3-state Potts model on the triangular bilayer, with J₁, J₁′, J₂ and J₄

The infinite triangular bilayer consists of the integer points (x, y, z) with z = 0 or 1, with metric R² = x² + xy + y² + z². Each site has one of 3 colours s, and H = Σ J δ(sᵢ, sⱼ), counting each pair once, with couplings labelled by symmetry class.

class | R² | example | pairs per site
1 | 1 | (0,0,0) to (1,0,0), Δz = 0 | 3
1′ | 1 | (0,0,0) to (0,0,1), Δz = ±1 | 1/2
2 | 2 | (0,0,0) to (1,0,1) | 3
4 | 4 | (0,0,0) to (2,0,0), Δz = 0 | 3

Bound the ground-state energy per site, E₀, for (J₁, J₁′, J₂, J₄) = (2, −1, 1, −1), (6, 2, −3, −3), (−3, 1, −1, 1) and (−10, 6, −1, 10).

With spatial averages P = ⟨δ(sᵢ, sⱼ)⟩, the energy per site is E = 3J₁P₁ + (1/2)J₁′P₁′ + 3J₂P₂ + 3J₄P₄. An inequality that holds in every state of a small cluster can be averaged over all the cluster's symmetry images. That makes it a linear constraint on these moments in any configuration, periodic or not. Below, a, b, c, … are the values on a cluster's sites, in order, and brackets give the classes of their pairs. Each step adds a constraint that the last optimum violates, and minimizes E again. The steps were picked from a wider search, with the final certificate known.

For (2, −1, 1, −1), E = 6P₁ − (1/2)P₁′ + 3P₂ − 3P₄. Term by term, E ≥ −7/2 at the moments (P₁, P₁′, P₂, P₄) = (0, 1, 0, 1).
On the 5-site cluster a (0,0,0), b (1,0,0), c (2,0,0), d (0,1,0), e (1,1,0) [ab, ad, bc, bd, be, ce, de in class 1; ae, cd in a further class 3, with R² = 3; ac in 4], weights −1, 1, 2, 1, 2 give ⟨Σ N²⟩ = 11 + 18P₁ − 4P₄ ≥ 4+4+1, or L₁ = 1 + 9P₁ − 2P₄ ≥ 0. Here N is the total weight of the sites of one colour, and 3 integers with a given sum have the least Σ N² when as equal as possible. It was −1 at the last optimum; now linear programming gives E ≥ −17/6 at (1/9, 1, 0, 1).
On the 5-site cluster a (0,0,0), b (1,0,0), c (2,0,0), d (0,1,1), e (1,1,1) [ab, bc, de in 1; ad, bd, be, ce in 2; ac in 4; ae, cd in a further class 4′, with R² = 4], weights 2, 1, −1, 2, 1 give ⟨Σ N²⟩ = 11 + 6P₁ + 12P₂ − 4P₄ ≥ 4+4+1, or L₂ = 1 + 3P₁ + 6P₂ − 2P₄ ≥ 0. It was −2/3; now E ≥ −5/2 at (1/9, 1, 1/9, 1).
On a (0,0,0), b (2,0,0), c (0,1,0), d (1,1,0), e (1,0,1), with [ab] for δ(a, b), add these lines, whose means follow the arrows:
  2([ac] + [bd] + [cd]) → 6P₁
  2([ce] + [de]) + [ae] + [be] → 6P₂
  −2[ab] → −2P₄
Over 3⁵ states the least sum is 0, so L₃ = 3P₁ + 3P₂ − P₄ ≥ 0. It was −1/3; now E ≥ −13/6 at (1/9, 1, 2/9, 1).
On a (0,0,0), b (1,0,0), c (0,1,0), d (0,0,1), e (1,0,1) [ab, ac, bc, de in 1; ad, be in 1′; ae, bd, cd, ce in 2], weights 1, 1, 1, −1, −1 give ⟨Σ N²⟩ = 5 + 8P₁ − 4P₁′ − 8P₂ ≥ 1, or L₄ = 1 + 2P₁ − P₁′ − 2P₂ ≥ 0. It was −2/9; now E ≥ −37/18 at (1/9, 7/9, 2/9, 1).
On a (0,0,0), b (1,0,0), c (2,0,0), d (0,1,0), e (1,1,0), add:
  2([ad] + [bd] + [be] + [ce] + [de]) + [ab] + [bc] → 12P₁
  −2[ac] → −2P₄
Over 3⁵ states the least sum is 0, so L₅ = 6P₁ − P₄ ≥ 0. It was −1/3; now E ≥ −2 at (1/6, 1, 1/6, 1).
The certificate is E + 2 = L₃ + (1/2)L₅ + (1/2)(1 − P₁′) + (3/2)(1 − P₄), in which no term is negative. From above, a search of periodic cells suggests colour 1 at (0,0,0), (0,0,1); colour 2 at (0,1,0), (0,1,1); otherwise colour 3, with periods (2,0,0), (0,2,0) (8-site cell). Per cell 4 of 24, 4 of 4, 4 of 24 and 24 of 24 pairs are alike, which matches the optimum, so E₀ = −2.
Relative to the ordering energy (a uniformly random configuration’s energy minus this one’s), 11/6 + 2 = 23/6, the gap went 39%, 22%, 13%, 4.3%, 1.4%, 0, and dropping one constraint reopens it to 6.5% (L₃) or 1.4% (L₅). For general couplings the multipliers are J₂ on L₃, (J₁ − J₂)/2 on L₅, −J₁′/2 on (1 − P₁′) and (−J₁ − J₂ − 6J₄)/2 on (1 − P₄). Varying J₂ alone, the proof holds for 0 ≤ J₂ ≤ 2.

For (6, 2, −3, −3), E = 18P₁ + P₁′ − 9P₂ − 9P₄. With L₁ to L₅, E ≥ −12 at (1/6, 0, 2/3, 1).
On (0,0,0), (0,1,0), (1,0,1) [ab in 1; ac, bc in 2], weights 1, 1, −1 give ⟨Σ N²⟩ = 3 + 2P₁ − 4P₂ ≥ 1, or L₆ = 1 + P₁ − 2P₂ ≥ 0. It was −1/6; now E ≥ −45/4 at (1/6, 0, 7/12, 1).
On a (0,0,0), b (1,0,0), c (2,0,0), d (1,0,1), e (0,1,1), f (1,1,1) [ab, bc, de, df, ef in 1; bd in 1′; ad, ae, be, bf, cd, cf in 2; ac in 4; af, ce in 4′], weights 1, −1, −2, 1, 1, 2 give ⟨Σ N²⟩ = 12 + 12P₁ − 2P₁′ − 14P₂ − 4P₄ ≥ 1+1, or L₇ = 5 + 6P₁ − P₁′ − 7P₂ − 2P₄ ≥ 0. It was −1/12; now E ≥ −78/7 at (1/6, 0, 4/7, 1).
On a (2,−1,0), b (0,0,0), c (1,0,0), d (0,1,0), e (1,1,0), f (0,0,1), g (1,1,1) [ac, bc, bd, cd, ce, de in 1; bf, eg in 1′; cf, cg, df, dg in 2; ab, ae, be, fg in 3; ad in 4; af, ag, bg, ef in 4′], weights −1, 1, 1, 2, 1, −1, −1 give ⟨Σ N²⟩ = 10 + 14P₁ − 4P₁′ − 12P₂ − 4P₄ ≥ 1+1, or L₈ = 4 + 7P₁ − 2P₁′ − 6P₂ − 2P₄ ≥ 0. It was −11/42; now E ≥ −43/4 at (1/6, 0, 19/36, 1).
On the sites of L₃, add:
  2([ac] + [bd] + [cd]) → 6P₁
  −([ae] + [be]) − 2([ce] + [de]) → −6P₂
  −[ab] → −P₄
Over 3⁵ states the least sum is −3, so L₉ = 3 + 6P₁ − 6P₂ − P₄ ≥ 0. It was −1/6; now E ≥ −21/2 at (1/6, 0, 1/2, 1).
The certificate is E + 21/2 = (3/2)L₅ + (3/2)L₉ + P₁′ + 6(1 − P₄). Take colour 1 at (0,0,0), (0,1,1); colour 2 at (1,0,0), (1,1,1); otherwise colour 3, with periods (2,0,0), (0,2,0) (8-site cell). Per cell 4 of 24, 0 of 4, 12 of 24 and 24 of 24 pairs are alike, which matches the optimum, so E₀ = −21/2.
Relative to the ordering energy, 1/3 + 21/2 = 65/6, the gap went 14%, 6.9%, 5.9%, 2.3%, 0, and dropping one constraint reopens it to 4.6% (L₅) or 2.3% (L₉). As P₁ = 1/6 + (1/6)L₅ − (1/6)(1 − P₄), any configuration within ε of E₀ has 1/6 − (1/36)ε ≤ P₁ ≤ 1/6 + (1/9)ε.

For (−3, 1, −1, 1), E = −9P₁ + (1/2)P₁′ − 3P₂ + 3P₄. With L₁ to L₉, E ≥ −12 at (1, 0, 1, 0).
On (0,0,0), (1,0,0), (2,0,0) [ab, bc in 1; ac in 4], weights 1, −1, 1 give ⟨Σ N²⟩ = 3 − 4P₁ + 2P₄ ≥ 1, or L₁₀ = 1 − 2P₁ + P₄ ≥ 0. It was −1; now E ≥ −9 at (1, 0, 1, 1).
On (0,0,0), (1,0,0), (0,0,1) [ab in 1; ac in 1′; bc in 2], weights 1, −1, 1 give ⟨Σ N²⟩ = 3 − 2P₁ + 2P₁′ − 2P₂ ≥ 1, or L₁₁ = 1 − P₁ + P₁′ − P₂ ≥ 0. It was −1; now E ≥ −17/2 at (1, 1, 1, 1).
The certificate is E + 17/2 = 3L₁₀ + (1/2)L₁₁ + (5/2)(1 − P₁) + (5/2)(1 − P₂). Take colour 1 everywhere. Per cell 6 of 6, 1 of 1, 6 of 6 and 6 of 6 pairs are alike, which matches the optimum, so E₀ = −17/2.
Relative to the ordering energy, −17/6 + 17/2 = 17/3, the gap went 62%, 8.8%, 0, and dropping one constraint reopens it to 53% (L₁₀) or 8.8% (L₁₁). For general couplings the multipliers are 3J₄ on L₁₀, J₁′/2 on L₁₁, (−6J₁ − J₁′ − 12J₄)/2 on (1 − P₁) and (−J₁′ − 6J₂)/2 on (1 − P₂). Varying J₂ alone, the proof holds for J₂ ≤ −1/6. Above −1/6 the structure is beaten by colour 1 where z ≡ 1 mod 2; otherwise colour 2 (2-site cell), with moments (1, 0, 0, 1).

For (−10, 6, −1, 10), E = −30P₁ + 3P₁′ − 3P₂ + 30P₄. With L₁ to L₁₁, E ≥ −33/2 at (1/2, 0, 1/2, 0).
On the centred triangle a (1,−1,0), b (−1,0,0), c (0,0,0), d (0,1,0) [ac, bc, cd in 1; ab, ad, bd in 3], weights 1, 1, −1, 1 give ⟨Σ N²⟩ = 4 − 6P₁ + 6P₃ ≥ 1+1, or 1 − 3P₁ + 3P₃ ≥ 0. On a (0,0,0), b (1,0,0), c (2,0,0), d (0,2,0) [ab, bc in 1; bd in 3; ac, ad, cd in 4], weights 1, −1, 1, 1 give ⟨Σ N²⟩ = 4 − 4P₁ + 6P₄ − 2P₃ ≥ 1+1, or 1 − 2P₁ + 3P₄ − P₃ ≥ 0. Adding these two with weights 1 and 3 cancels P₃ and leaves L₁₂ = 4 − 9P₁ + 9P₄ ≥ 0. It was −1/2; now E ≥ −15 at (4/9, 0, 5/9, 0).
On (0,0,0), (2,0,0), (1,0,1) [ac, bc in 2; ab in 4], weights 1, 1, −1 give ⟨Σ N²⟩ = 3 − 4P₂ + 2P₄ ≥ 1, or L₁₃ = 1 − 2P₂ + P₄ ≥ 0. It was −1/9; now E ≥ −134/9 at (13/27, 0, 14/27, 1/27).
On a (0,0,0), b (1,0,0), c (2,0,0), d (0,1,0), e (1,1,0), f (0,2,0), g (0,0,1), k (1,0,1), l (2,0,1), m (0,1,1), o (1,1,1), p (0,2,1), add:
  −([bd] + [be] + [de] + [km] + [ko] + [mo]) − 2([ab] + [ad] + [bc] + [ce] + [df] + [ef] + [gk] + [gm] + [kl] + [lo] + [mp] + [op]) → −30P₁
  4([bk] + [dm] + [eo]) + 2([ag] + [cl] + [fp]) → 18P₁′
  −([bm] + [bo] + [dk] + [do] + [ek] + [em]) − 2([ak] + [am] + [bg] + [bl] + [ck] + [co] + [dg] + [dp] + [el] + [ep] + [fm] + [fo]) → −30P₂
  4([ac] + [af] + [cf] + [gl] + [gp] + [lp]) → 24P₄
Over 3¹² states the least sum is −22, so L₁₄ = 11 − 15P₁ + 9P₁′ − 15P₂ + 12P₄ ≥ 0. It was −32/9; now E ≥ −71/5 at (4/9, 0, 13/45, 0).
On a (0,0,0), b (1,0,0), c (2,0,0), d (0,2,0) [ab, bc in 1; bd in 3; ac, ad, cd in 4], weights 1, −1, 1, 1 give ⟨Σ N²⟩ = 4 − 4P₁ + 6P₄ − 2P₃ ≥ 1+1, or 1 − 2P₁ + 3P₄ − P₃ ≥ 0. On the rectangle a (0,0,0), b (2,0,0), c (−1,2,0), d (1,2,0) [ac, bd in 3; ab, cd in 4; ad, bc in a further class 6, with R² = 7], unit weights give ⟨Σ N²⟩ = 4 + 4P₄ + 4P₃ + 4P₆ ≥ 4+1+1, or −1 + 2P₄ + 2P₃ + 2P₆ ≥ 0. On a (0,−1,0), b (0,0,0), c (1,0,0), d (2,0,0), e (−1,1,0) [ab, bc, be, cd in 1; ac, ae, ce in 3; bd in 4; ad, de in 6], weights 1, −1, 1, −1, 1 give ⟨Σ N²⟩ = 5 − 8P₁ + 2P₄ + 6P₃ − 4P₆ ≥ 1, or 2 − 4P₁ + P₄ + 3P₃ − 2P₆ ≥ 0. Adding these three with weights 5, 1 and 1 cancels P₃ and P₆ and leaves 6 − 14P₁ + 18P₄ ≥ 0, or L₁₅ = 3 − 7P₁ + 9P₄ ≥ 0. It was −1/9; now E ≥ −85/6 at (1/2, 0, 5/18, 1/18).
The certificate is E + 85/6 = (83/30)L₁₂ + (1/5)L₁₄ + (3/10)L₁₅ + (6/5)P₁′. Take colour 1 where 4x − y − 7z ≡ 0, 1, 2, 5, 6, 17, 18 mod 21; colour 2 for 3, 4, 7, 8, 9, 12, 13; otherwise colour 3 (42-site cell). Per cell 72 of 126, 0 of 21, 27 of 126 and 18 of 126 pairs are alike, and the moments are (4/7, 0, 3/14, 1/7), so −85/6 ≤ E₀ ≤ −27/2. The gap, (83/30)·(1/7) + (1/5)·(13/14) + (3/10)·(2/7) = 2/3, comes from L₁₂ = 1/7, L₁₄ = 13/14 and L₁₅ = 2/7. The search did not close it.
Relative to the ordering energy, 27/2, the gap went 22%, 11%, 10%, 5.2%, 4.9%, and dropping one constraint widens it to 6.8% (L₁₂), 9.9% (L₁₄) or 5.2% (L₁₅). The simpler choice of colour 1 where y + 2z ≡ 0, 1 mod 4; otherwise colour 2 (8-site cell) has moments (2/3, 0, 1/3, 1/3), so the certificate's nonzero terms are L₁₂ = 1 and L₁₅ = 4/3, and it lies (83/30)·1 + (3/10)·(4/3) = 19/6 above the lower bound.

The searches whose results were kept took 0.8 s.